XY square-lattice fragment of seven spins with a mode that reaches three spins

With Pauli matrices X, Y, Z, and no cut-off on the quanta, whose energy is the unit,
H = h + a†a + gV(a + a†), g = 0.3,
h = 0.25(X₁ + X₂ + X₃ + X₄ + X₅ + X₆ + X₇) + 0.25(X₁X₂ + Y₁Y₂ + X₂X₃ + Y₂Y₃ + X₂X₅ + Y₂Y₅ + X₂X₇ + Y₂Y₇ + X₃X₄ + Y₃Y₄ + X₄X₅ + Y₄Y₅ + X₅X₆ + Y₅Y₆),
V = X₁ + X₄ + X₅.
Enclose the lowest energy E.

Bounds are rounded outwards (lower ones down, upper ones up). Gaps come from the printed numbers.

h has the lowest level −2.492. With |A|² = A†A, dropping |a + gV|² leaves h − 0.09V² ≥ −2.775, where
V² = 3 + 2(X₁X₄ + X₁X₅ + X₄X₅).
The bound ignores the commutators
C = [h, V] = −0.5i(Z₁Y₂ + Y₂Z₅ + Y₃Z₄ + Y₄Z₅ + Z₄Y₅ + Z₅Y₆),
D = [V, C] = −Y₁Y₂ − Y₂Y₅ − Y₃Y₄ − Y₅Y₆ − 2(Y₄Y₅ − Z₄Z₅),
C†C = 1.5 + 0.5(Z₁Z₅ + Y₂Y₄ + Y₂Y₆ + Y₃Y₅ + X₄X₅ + Y₄Y₆) + 0.5(Z₁Y₂Y₃Z₄ + Z₁Y₂Y₄Z₅ + Z₁Y₂Z₄Y₅ + Z₁Y₂Z₅Y₆ + Y₂Y₃Z₄Z₅ + Y₃Z₄Z₅Y₆).

Eigenstates have ⟨[H, Va]⟩ = ⟨(C − V)a − gV²⟩ = 0. Adding cg times this and its adjoint turns the square into |a + g(1 − c)V − gcC|², and leaves h − g²[(1 + c²)V² − c(1 − c)D + c²C†C]. Its lowest level, a lower bound on E for any c, is at least −2.761 at c = 0.05, −2.753 at 0.1, −2.750 at 0.15, −2.753 at 0.2 and −2.761 at 0.25 (near the best of eleven values tried, 50 ms in all). For c = 0.15 the operator is
h − 0.092025V² + 0.011475D − 0.002025C†C = −0.2791125 + 0.25(X₁ + X₂ + X₃ + X₄ + X₅ + X₆ + X₇) + 0.25(X₁X₂ + X₂X₃ + Y₂Y₃ + X₂X₅ + X₂X₇ + Y₂Y₇ + X₃X₄ + X₅X₆) + 0.238525(Y₁Y₂ + Y₂Y₅ + Y₃Y₄ + Y₅Y₆) − 0.18405(X₁X₄ + X₁X₅) − 0.0010125(Z₁Z₅ + Y₂Y₄ + Y₂Y₆ + Y₃Y₅ + Y₄Y₆) + 0.0649375X₄X₅ + 0.22705Y₄Y₅ + 0.02295Z₄Z₅ − 0.0010125(Z₁Y₂Y₃Z₄ + Z₁Y₂Y₄Z₅ + Z₁Y₂Z₄Y₅ + Z₁Y₂Z₅Y₆ + Y₂Y₃Z₄Z₅ + Y₃Z₄Z₅Y₆).

The adiabatic bound works with the coordinate q = (a + a†)/2 instead. The zero-point energy of an oscillator of frequency κ gives a†a ≥ (1 − κ²)q² − (1 − κ)/2, and what is left can be minimized at each q. The lowest level of h + 0.6qV is concave in q, so it lies above its chords, and its slope is at most 1.8 in size. At q = −1.2, −1, …, 1.2 it is at least −3.071, −2.811, −2.596, −2.433, −2.337, −2.385, −2.492, −2.626, −2.792, −3.004, −3.274, −3.585, −3.914. With κ = 0.35 the worst piece is −2.03 − 1.555q + 0.8775q² − 0.325, at q ≈ 0.886, so E ≥ −3.044. A finer and wider grid gives −3.041 at κ = 0.35, and a coherent state at q = 0.6 gives E ≤ −2.643.

Ritz gives −2.632 with 1 quantum, −2.685 with 2, −2.7099 with 4 and −2.7112307 with 8. From below, E ≥ x if every 128×128 pivot Fₙ = h + n − x − (n + 1)g²VFₙ₊₁⁻¹V is positive, where a completed square shows Fₙ ≥ n/2 for large n. With that and Ritz at 16 quanta, E is in [−2.7112311, −2.7112310] (0.3 s). Relative to the shift from h's level (≈ 0.219) the gaps are 29% (square), 18% (commutator) and 151% (adiabatic).

uncertified means | h | V² | D | C†C
lowest level at c = 0 | −2.33 | 4.89 | 3.57 | 2.72
at c = 0.15 | −2.31 | 5.09 | 3.36 | 2.70
Ritz state, with ⟨a†a⟩ ≈ 0.37 | −2.28 | 5.07 | 2.99 | 2.76

As g varies, with the lower bounds on the left:
g | square | commutator (c) | adiabatic (κ) | E | coherent state
0.075 | −2.504 | −2.502 (0.2) | −2.575 (0.92) | [−2.501, −2.500] | −2.497
0.15 | −2.542 | −2.535 (0.2) | −2.675 (0.8) | [−2.528, −2.527] | −2.516
0.225 | −2.619 | −2.604 (0.2) | −2.810 (0.6) | [−2.584, −2.583] | −2.554
0.3 | −2.775 | −2.750 (0.15) | −3.041 (0.35) | [−2.712, −2.711] | −2.643
0.45 | −3.584 | −3.568 (0.1) | −3.986 (0.15) | [−3.531, −3.530] | −3.520
0.6 | −4.937 | −4.926 (0.05) | −5.382 (0.1) | [−4.903, −4.902] | −4.899